Two qubits with XX coupling, and one mode with transverse coupling

With Pauli matrices X, Y, Z and an untruncated oscillator a, in units of a's quantum,
H = 1.5(Z₁ + Z₂) + 0.5X₁X₂ + a†a + (X₁ + X₂)(a + a†).
Bound the ground energy E from below, by sums of squares and by constraints on the ground state's moments.

Bounds are rounded outwards (lower ones down, upper ones up). Gaps and percentages come from the printed numbers, unless stated otherwise.

H is real and commutes with Z₁Z₂(−1)^(a†a) and the relabelling (2 → 1, 1 → 2). A Ritz state with up to 20 quanta gives E ≤ −4.21409, which is S ≈ 1.17 below the uncoupled level at −3.041. Dropping the square A†A with A = X₁ + X₂ + a leaves −2 + 1.5(Z₁ + Z₂) − 1.5X₁X₂, so E ≥ −5.3542, a gap of 0.97 S.

Any other squares A†A may be dropped too, if what remains acts on the qubits alone. Letting A combine a, a† and qubit operators of the same symmetry gives −4.3920, closing 84% of that gap. Further terms in A, the best pair first, with the runners-up in brackets:
X₁X₂a and X₁X₂a†: −4.2429, 97% closed (in their place, the pair with Z₁Z₂a would reach about −4.3169 and that with Y₁Y₂a −4.3309).

Pruned and rounded, such a certificate is H = R + Σ Qᵢⱼvᵢ†vⱼ, with Q positive semidefinite and given by its lower triangle:
v = (X₁ + X₂, X₁Z₂ + Z₁X₂, a, a†, X₁X₂a, X₁X₂a†),
Q = [1.005; 0.438, 0.192; 0.5, 0.218, 0.25; −0.5, −0.218, −0.249, 0.25; 0.5, 0.218, 0.249, −0.249, 0.25; 0.5, 0.218, 0.249, −0.249, 0.249, 0.25].
Expanding reproduces H's terms with oscillators, here up to adjoints and relabelling:
X₁a: 0.5 − 0.5 + 0.5 + 0.5 = 1
a†a: 0.25 + 0.25 + 0.25 + 0.25 = 1
iY₁a: 0.218 − 0.218 = 0
X₁Z₂a: 0.218 − 0.218 = 0
a²: −0.249 + 0.249 = 0
X₁X₂a²: 0.249 − 0.249 = 0
X₁X₂a†a: 2·0.249 − 2·0.249 = 0
What remains is R = −2.894 + 0.624(Z₁ + Z₂) − 1.012X₁X₂ − 0.384Y₁Y₂, whose lowest eigenvalue gives E ≥ −4.292. This short version closes 93% of the first gap.

Allowing every A that is linear in the oscillator is the same as minimizing ⟨H⟩ over moments of degree 2 with all ⟨A†A⟩ ≥ 0, and gives −4.2369. An eigenstate also has ⟨[H, O]⟩ = 0, which that optimum violates. Of the most violated cases, these four gain most, with shares from unrounded bounds:
[H, X₁Z₂a] = −Z₂ − iX₁Y₂ − iY₂a − X₁Z₂a + 3iY₁Z₂a − 2i(X₁Y₂a² + X₁Y₂a†a) has the mean −0.44. Imposed alone, it closes 29% of what is left.
[H, X₁X₂a²] = −2(X₁a + X₂a) − 2X₁X₂a² + 3i(X₁Y₂a² + Y₁X₂a²) has the mean 0.95. Imposed alone, it closes 14% of what is left.
[H, iY₁a] = −Z₁ − iY₁X₂ + 3X₁a − iY₁a − Z₁X₂a − 2(Z₁a² + Z₁a†a) has the mean 0.44. Imposed alone, it closes 7.1% of what is left.
[H, X₁a] = −1 − X₁X₂ − X₁a + 3iY₁a has the mean −0.018. Imposed alone, it closes 1.0% of what is left.
A ground state has ⟨O†[H, O]⟩ ≥ 0 as well, since O cannot lower its energy. One case limits the fourth moment:
O = a²: ⟨2(X₁a†²a + X₂a†²a) + 2a†²a²⟩ ≤ 0.

In the table O runs over the products whose commutator fits the degree, and ⟨Oᵢ†[H, Oⱼ]⟩ is a positive matrix.
constraints | moments | lower bound | gap/S | time
degree 2: squares | 19 | −4.2369 | 0.019 | 10 ms
and [H, O] | 19 | −4.2215 | 0.0063 | 20 ms
and O†[H, O] | 19 | −4.2200 | 0.0051 | 40 ms
degree 4: squares alone | 44 | −4.2369 | 0.019 | 40 ms
and O†[H, O] for O = a² | 44 | −4.2272 | 0.011 | 30 ms
and [H, O] | 44 | −4.2167 | 0.0022 | 30 ms
and O†[H, O] | 44 | −4.21484* | 6.4e-4 | 0.1 s
*Proved, but the solver was too inaccurate to tell whether these constraints give more.
Squares of degree 4 alone gain nothing, as their quartic terms cannot cancel. The solver's residuals are bounded with the ground state's ‖aᵏψ‖ ≤ 2ᵏ, which follows from taking those powers for O. Maximizing ⟨H⟩ under the last row's constraints gives E ≤ −4.2053 with no trial state.

With ⟨H⟩ held below the Ritz bound, the sixth row encloses these moments of the equal mixture of ground states:
moment | first row's optimum (uncertified) | proved
⟨Z₁⟩ | −0.493 | [−0.51, −0.47]
⟨X₁X₂⟩ | 0.759 | [0.71, 0.75]
⟨X₁a⟩ | −1.519 | [−1.54, −1.45]
⟨a²⟩ | 3.037 | [2.91, 3.07]
⟨a†a⟩ | 2.935 | [2.76, 2.98]